Quantum free energy of a cubic–quartic well at T = 1

With ħ and Boltzmann's constant 1, H = p²/2 + V on the whole line, and V = (1/2)x⁴ − 3x³ + 5x². Bound F = −T ln Z, where Z = tr e^(−H/T).

Bounds are rounded outwards (lower ones down, upper ones up), and the gaps between them come from the printed numbers, unless stated otherwise.

Take a Gaussian state centred at 1/5 with variances 1/5 in x and 5/3 in p. By Wick, ⟨x⁴⟩ = 106/625, ⟨x³⟩ = 16/125 and ⟨x²⟩ = 6/25, so ⟨H⟩ = 5/6 + 53/625 − 48/125 + 6/5 = 6503/3750. The variances' product is (n + ½)² = 1/3, and that Bose occupation n gives the entropy S = (n + 1)ln(n + 1) − n ln n ≈ 0.27824. Any state has ⟨H⟩ − TS ≥ F (Gibbs–Bogoliubov), so F ≤ 1.4559.

Oscillator states |n⟩ of frequency 14/5 about 1/5 have ⟨H⟩ ≈ 0.0956633n² + 2.68138n + 1.51749, whose lowest values are 1.517, 4.295, 7.263, 10.423, 13.774. By Peierls's inequality their Boltzmann factors sum to at most Z, so all those with n ≤ 39 together give F ≤ 1.4540.

From below, V = (2/3)x² − (1/2)x − 1/72 + P with P = (1/2)(x² − 3x − 1/6)² ≥ 0. Dropping P lowers every level, and leaves a harmonic well with floor −31/288 at 3/8 and ω² = 4/3. The floor plus T ln(2 sinh(ω/2T)), about −0.10764 + 0.19879, gives F ≥ 0.0911.

Golden–Thompson, tr e^(A+B) ≤ tr e^A e^B, puts F above its classical value: Z ≤ √(T/2π) ∫e^(−V/T). The first factor is 0.39894, and interval arithmetic puts the integral at most 0.87842, so F ≥ 1.0485. Keeping ω²(x − 1/4)²/2 with the kinetic energy, for ω = 3/2, Mehler's kernel gives Z ≤ √(ω/(2π sinh(ω/T))) ∫exp((κ(x − 1/4)² − V)/T) with κ = ω²/2 − Tω tanh(ω/2T) ≈ 0.1723. The first factor is 0.33484, and with κ unrounded the integral is at most 0.9410, so F ≥ 1.1549.

Jensen's inequality for paths about their centroid (Feynman–Hibbs) smears V with variance 1/(12T) = 1/12 into (1/2)x⁴ − 3x³ + (21/4)x² − (3/4)x + 41/96. The same formula then bounds Z from below, with an integral of at least 0.62746, so F ≤ 1.3851. Binding paths to their centroid with frequency ω = 8/3 (Feynman–Kleinert) cuts the variance to v = (T/ω²)(u coth u − 1) ≈ 0.074877, where u = ω/2T, and adds T ln(sinh u/u) − ω²v/2 ≈ 0.0143. The potential is then about 0.5x⁴ − 3x³ + 5.225x² − 0.6739x + 0.3971. Unrounded, it gives an integral of at least 0.63895, so F ≤ 1.3669.

Another split, picked for its gap in a larger basis, is V = (5/2)x² − 6x − 2 + P with P = (1/2)(x² − 3x − 2)². Now keep P, and let Π project on the harmonic well's lowest states. The levels of ΠHΠ bound F from above. Replacing P by the smaller PΠ(ΠPΠ)⁻¹ΠP (Bazley–Fox) bounds it from below, and changes only finitely many harmonic levels, so the rest sum exactly. Gaps are relative to the estimated mean energy above V's minimum, Δ ≈ 1.81.
states | F ≥ | F ≤ | gap/Δ | time
2 | −0.533 | 2.561 | 171% | <0.01 s
4 | 1.235 | 1.518 | 16% | <0.01 s
6 | 1.351 | 1.374 | 1.3% | <0.01 s
8 | 1.3572 | 1.3617 | 0.25% | <0.01 s
12 | 1.357974 | 1.358057 | 0.0046% | <0.01 s
16 | 1.3579870 | 1.3579898 | 0.00015% | <0.01 s
24 | 1.3579876 | 1.3579877 | 5.5×10⁻⁶% | <0.01 s
With 8 states the first levels lie in [1.483, 1.486], [3.84, 3.86], [4.94, 4.96], [6.43, 6.51], [8.22, 8.32]. With the first split, 12 states would leave an unrounded gap of 0.18% of Δ. That split's harmonic bound beats the first row's lower bound.

These are the bounds on F over a range of temperatures, with each simple method's parameters chosen anew.
T | harmonic: F ≥ | classical: F ≥ | Mehler: F ≥ | 24 states | Gaussian: F ≤ | Peierls: F ≤ | Hibbs: F ≤ | Kleinert: F ≤
4 | −4.826 | −2.559 | −2.531 | [−2.485, −2.483] | −1.730 | −1.924 | −2.483 | −2.483
2 | −1.169 | 0.375 | 0.419 | [0.519, 0.520] | 0.933 | 0.931 | 0.524 | 0.522
1 | 0.091 | 1.048 | 1.154 | [1.357, 1.358] | 1.456 | 1.454 | 1.386 | 1.367
1/2 | 0.445 | 0.906 | 1.121 | [1.478, 1.479] | 1.513 | 1.512 | 1.617 | 1.499
1/4 | 0.508 | 0.630 | 0.926 | [1.483, 1.484] | 1.514 | 1.513 | 1.975 | 1.511